Spin conditions in density-matrix bounds: CrCl, (11e, 9o)

The bond length is set to 2.19 Å. H is the Coulomb Hamiltonian of 11 electrons in the 9 natural orbitals of a CASSCF/cc-pVDZ solution, averaged equally over ⁶A₁ and ⁴A₁, with 15 inner orbitals (9 a₁, 3 b₁, 3 b₂) kept full. This finite model is defined by its integrals in double precision, and its lower bounds say nothing about the continuum.

Orbitals (C2v labels; outer means beyond the valence shells):
1 (b₁), 2 (b₂): Cl 3pπ
3 (a₁): Cl 3pσ
4 (b₁), 5 (b₂): Cr 3dπ
6 (a₁): Cr 4sσ
7 (a₁), 8 (a₂): Cr 3dδ
9 (a₁): outer Cl dσ

The determinant Φ with occupations |222111110⟩ and unpaired spins up lies at −1502.9140 hartree. E is H's lowest sextet eigenvalue, in millihartree (mEh) from there, and −E will be called the correlation energy. How much does each way of imposing the spin tighten the lower bound, and can the bounds order the sextet and the quartet of this H?

Energy bounds are rounded outwards (lower ones down, upper ones up). The gaps and percentages that follow come from the printed numbers, and are rounded up where marked ≤.

⟨H⟩ is linear in the one- and two-electron density matrices (the moments), so its minimum under conditions that every state obeys is a lower bound, here certified in interval arithmetic. The minimizing moments are called the optimum. With annihilators a, occupations n = a†a and their total N, ⟨B†B⟩ ≥ 0 for any linear combination B of monomials aa (D), a†a† (Q) or a†a (G). For aaa (T1) or a†aa (T2), the three-electron terms cancel in ⟨B†B + BB†⟩ ≥ 0. T2′ is ⟨B†B + CC†⟩ ≥ 0, where C is of type a†aa and B adds single annihilators to it.

Full CI (192 ⁶A₁ functions) gives a state Ψ with the leading weights |222111110⟩ 0.994, |220111112⟩ 0.0047, |202111112⟩ 0.00033, |022111112⟩ 0.00033, |121211111⟩ 0.00028, |211121111⟩ 0.00028 and occupations 1.999, 1.999, 1.989, 1.000, 1.000, 1.000, 1.000, 1.000, 0.012. Ψ proves E ≤ −9.913 and is numerically exact, so a lower bound's gap to that is its own slack. The lowest doublet (²A₁, led by |222111110⟩ 0.993, |220111112⟩ 0.0047) is at most 113.1, the lowest quartet (⁴A₁, led by |222111110⟩ 0.993, |220111112⟩ 0.0047) is at most 23.572 and the lowest octet (⁸A₁, led by |221111111⟩ 0.9996, |121211111⟩ 0.0002) is at most 635.3.

With only ⟨X(N − 11)⟩ = 0, for X = 1 or a†a, every spin is admitted. ⟨X(S_z − 5/2)⟩ = 0 admits every S ≥ 5/2. ⟨S²⟩ = 35/4 on spin-averaged moments admits mixtures, such as 7/12 quartet and 5/12 octet (7/12×15/4 + 5/12×63/4 = 35/4). Those trial states give 7/12×23.572 + 5/12×635.3 ≈ 278.5, which is above E, so this mixture does no harm. One can also fix ⟨S²⟩ together with any S_z of the sextet. In the top component, S_z = 5/2, which is Ψ's and has 8 ↑ and 3 ↓ electrons, ⟨S₋S₊⟩ = 35/4 − 5/2×7/2 = 0, so ⟨XS₊⟩ = 0 as well.

Lower bounds on E, with gaps over the correlation energy (– was not run):
imposed | moments | DQG | DQG+T1 | DQG+T1+T2′ | seconds | ⟨S²⟩ at DQG
no spin | 498 | −11.538 (16%) | −10.894 (9.9%) | −9.933 (0.20%) | 0.5/1.1/7.6 | 8.73
S², averaged | 498 | −11.523 (16%) | −10.803 (9.0%) | −9.933 (0.20%) | 0.5/1/7.6 | 8.75
S_z = 5/2 alone | 1,279 | −9.934 (0.21%) | −9.920 (0.071%) | – | 3.4/6.0 | 8.75
S², S_z = 1/2 | 1,279 | −11.438 (15%) | −10.750 (8.4%) | – | 3.1/6.1 | 8.75
S², S_z = 3/2 | 1,279 | −11.153 (13%) | −10.520 (6.1%) | – | 2.8/6.4 | 8.75
S², S_z = 5/2, S₊ | 1,279 | −9.933 (0.20%) | −9.920 (0.071%) | −9.914 (≤ 0.011%) | 3.1/6.1/46 | 8.75

The top component closes 99% of the averaged DQG gap.

Even in the top component, the DQG optimum violates T1, for example on orbitals 1, 2 [Cl 3pπ] and 4, 5 [Cr 3dπ]. Take B₁ = a₅↑a₂↓a₁↓ and B₂ = a₅↓a₅↑a₄↓ (braces are anticommutators).
rounded mean of | Ψ | DQG
{B₁†, B₁} = n₁↓n₂↓n₅↑ + (1−n₁↓)(1−n₂↓)(1−n₅↑) = 1 − n₁↓ − n₂↓ − n₅↑ + n₁↓n₂↓ + n₁↓n₅↑ + n₂↓n₅↑ | 0.998666 | 0.998599
{B₂†, B₂} = n₄↓n₅↑n₅↓ + (1−n₄↓)(1−n₅↑)(1−n₅↓) | 0.000026 | 0.000015
{B₁†, B₂} = −[n₅↑ + (1−n₅↑)]a†₁↓a†₂↓a₅↓a₄↓ = −a†₁↓a†₂↓a₅↓a₄↓ | 0.004104 | 0.004514
In the last column the cross term's size exceeds the Cauchy–Schwarz limit √(0.998599×0.000015) = 0.003870. For B = B₁ − 166B₂, ⟨B†B + BB†⟩ = 0.998599 + 27556×0.000015 − 332×0.004514 = −0.086709, against 0.352594 in Ψ. Alone, this 2×2 block gains next to nothing.

There too, the DQG optimum violates T2, for example on orbitals 1, 2 [Cl 3pπ] and 4, 5 [Cr 3dπ]. Take B₁ = a†₄↓a₅↑a₂↓ and B₂ = a†₁↓a₅↓a₅↑.
rounded mean of | Ψ | DQG
{B₁†, B₁} = n₂↓(1−n₄↓)n₅↑ + (1−n₂↓)n₄↓(1−n₅↑) = n₄↓ − n₂↓n₄↓ + n₂↓n₅↑ − n₄↓n₅↑ | 0.998974 | 0.998912
{B₂†, B₂} = (1−n₁↓)n₅↑n₅↓ + n₁↓(1−n₅↑)(1−n₅↓) | 0.000025 | 0.000004
{B₁†, B₂} = [n₅↑ + (1−n₅↑)]a†₁↓a†₂↓a₅↓a₄↓ = a†₁↓a†₂↓a₅↓a₄↓ | −0.004104 | −0.004514
In the last column the cross term's size exceeds the Cauchy–Schwarz limit √(0.998912×0.000004) = 0.001999. For B = B₁ + 142B₂, ⟨B†B + BB†⟩ = 0.998912 + 20164×0.000004 − 284×0.004514 = −0.202408, against 0.337538 in Ψ. Alone, this 2×2 block gains next to nothing.

With averaged moments, the DQG optimum violates T1, for example on orbitals 4 [Cr 3dπ] and 9 [outer Cl dσ]. For B = a₉↑a₄↓a₄↑, {B†, B} = n₄↑n₄↓n₉↑ + (1−n₄↑)(1−n₄↓)(1−n₉↑) = 1 − n₄↑ − n₄↓ − n₉↑ + n₄↑n₄↓ + n₄↑n₉↑ + n₄↓n₉↑ has the mean 0.0001 in the averaged Ψ, but −0.0011 in that optimum.

The quartet is bounded with averaged moments and ⟨S²⟩ = 15/4. With the top component's bounds and the two trial energies, that encloses its height above the sextet.
conditions | quartet ≥ | at least | at most
DQG | 19.75 | 19.75 − (−9.913) = 29.663 | 23.572 − (−9.933) = 33.505
DQG+T1 | 22.046 | 22.046 − (−9.913) = 31.959 | 23.572 − (−9.920) = 33.492
DQG+T1+T2′ | 23.497 | 23.497 − (−9.913) = 33.410 | 23.572 − (−9.914) = 33.486
DQG proves that the sextet is the lower of the two in these orbitals, and the last rung pins the splitting to a width of 0.076, or 0.23% of the trial energies' difference.